Two qubits with ZZ coupling, and one mode with anisotropic coupling

With Pauli matrices X, Y, Z and an untruncated oscillator a, in units of a's quantum,
H = 0.5(Z₁ + Z₂) − 0.5Z₁Z₂ + a†a + [(0.4X₂ + 0.2iY₂)a† + h.c.].
Bound the ground energy E from below, by sums of squares and by constraints on the ground state's moments.

Bounds are rounded outwards (lower ones down, upper ones up). Gaps and percentages come from the printed numbers, unless stated otherwise.

H is real and commutes with Z₁ and Z₂(−1)^(a†a). A Ritz state with up to 6 quanta gives E ≤ −1.61707086, which is S ≈ 0.117 below the uncoupled level at −1.500. Dropping the square A†A with A = 0.4X₂ + 0.2iY₂ + a leaves −0.2 + 0.5Z₁ + 0.66Z₂ − 0.5Z₁Z₂, so E ≥ −1.8600, a gap of 2.1 S.

Any other squares A†A may be dropped too, if what remains acts on the qubits alone. Letting A combine a, a† and qubit operators of the same symmetry gives −1.6235, closing 97% of that gap. Further terms in A, the best pair first, with the runners-up in brackets:
Z₂a and Z₂a†: −1.617123, 99.98% closed (in their place, the pair with Z₁Z₂a would reach about −1.617123 and that with Z₁a −1.623471).

Pruned and rounded, such a certificate is H = R + Σ Qᵢⱼvᵢ†vⱼ, with Q positive semidefinite and given by its lower triangle:
v = (X₂, iY₂, a, a†),
Q = [0.55; −0.5, 0.5; 0.2, 0, 0.92; 0.2, −0.2, 0, 0.08].
Expanding reproduces H's terms with oscillators, here up to adjoints:
X₂a: 0.2 + 0.2 = 0.4
iY₂a: −0.2
a†a: 0.92 + 0.08 = 1
What remains is R = −1.13 + 0.5(Z₁ − Z₂) − 0.5Z₁Z₂, whose lowest eigenvalue gives E ≥ −1.63. This short version closes 95% of the first gap.

Allowing every A that is linear in the oscillator is the same as minimizing ⟨H⟩ over moments of degree 2 with all ⟨A†A⟩ ≥ 0, and gives −1.617123. An eigenstate also has ⟨[H, O]⟩ = 0, which that optimum violates. Of the most violated cases, these four gain most, with shares from unrounded bounds:
[H, Z₁X₂a] = −0.4Z₁ + 0.2Z₁Z₂ − iY₂a − Z₁X₂a + iZ₁Y₂a − 0.4(Z₁Z₂a² − Z₁Z₂a†a) has the mean −0.0013. Imposed alone, it closes 1.0% of what is left.
[H, X₂a] = −0.4 + 0.2Z₂ − X₂a + iY₂a − iZ₁Y₂a − 0.4(Z₂a² − Z₂a†a) has the mean 0.0013. Imposed alone, it closes 1.0% of what is left.
[H, iY₂a] = 0.2 − 0.4Z₂ + X₂a − iY₂a − Z₁X₂a − 0.8(Z₂a² + Z₂a†a) has the mean 0.0013. Imposed alone, it closes under 1% of what is left.
[H, iZ₁Y₂a] = 0.2Z₁ − 0.4Z₁Z₂ − X₂a + Z₁X₂a − iZ₁Y₂a − 0.8(Z₁Z₂a² + Z₁Z₂a†a) has the mean −0.0013. Imposed alone, it closes under 1% of what is left.
A ground state has ⟨O†[H, O]⟩ ≥ 0 as well, since O cannot lower its energy. One case limits the fourth moment:
O = a²: ⟨0.8X₂a†²a + 0.4iY₂a†²a + 2a†²a²⟩ ≤ 0.

In the table O runs over the products whose commutator fits the degree, and ⟨Oᵢ†[H, Oⱼ]⟩ is a positive matrix.
constraints | moments | lower bound | gap/S | time
degree 2: squares | 15 | −1.617123 | 4.5e-4 | 10 ms
and [H, O] | 15 | −1.617101 | 2.6e-4 | 10 ms
and O†[H, O] | 15 | −1.617101 | 2.6e-4 | 30 ms
degree 4: squares alone | 35 | −1.617123 | 4.5e-4 | 30 ms
and O†[H, O] for O = a² | 35 | −1.61707089 | 2.6e-7 | 30 ms
and [H, O] | 35 | −1.61707089 | 2.6e-7 | 30 ms
and O†[H, O] | 35 | −1.61707087* | 8.5e-8 | 60 ms
*Proved, but the solver was too inaccurate to tell whether these constraints give more.
Squares of degree 4 alone gain nothing, as their quartic terms cannot cancel. The solver's residuals are bounded with the ground state's ‖aᵏψ‖ ≤ 0.6ᵏ, which follows from taking those powers for O. Maximizing ⟨H⟩ under the last row's constraints gives E ≤ −1.6170708 with no trial state.

With ⟨H⟩ held below the Ritz bound, the sixth row encloses these moments of the equal mixture of ground states:
moment | first row's optimum (uncertified) | proved
⟨Z₁⟩ | −1.000 | [−1.0000, −0.9999]
⟨Z₂⟩ | −0.927 | [−0.9267, −0.9266]
⟨Z₁Z₂⟩ | 0.927 | [0.9266, 0.9267]
⟨X₂a⟩ | −0.196 | [−0.1958, −0.1957]
⟨iY₂a⟩ | 0.180 | [0.1803, 0.1804]
⟨a²⟩ | 0.042 | [0.0422, 0.0423]
⟨a†a⟩ | 0.039 | [0.0383, 0.0384]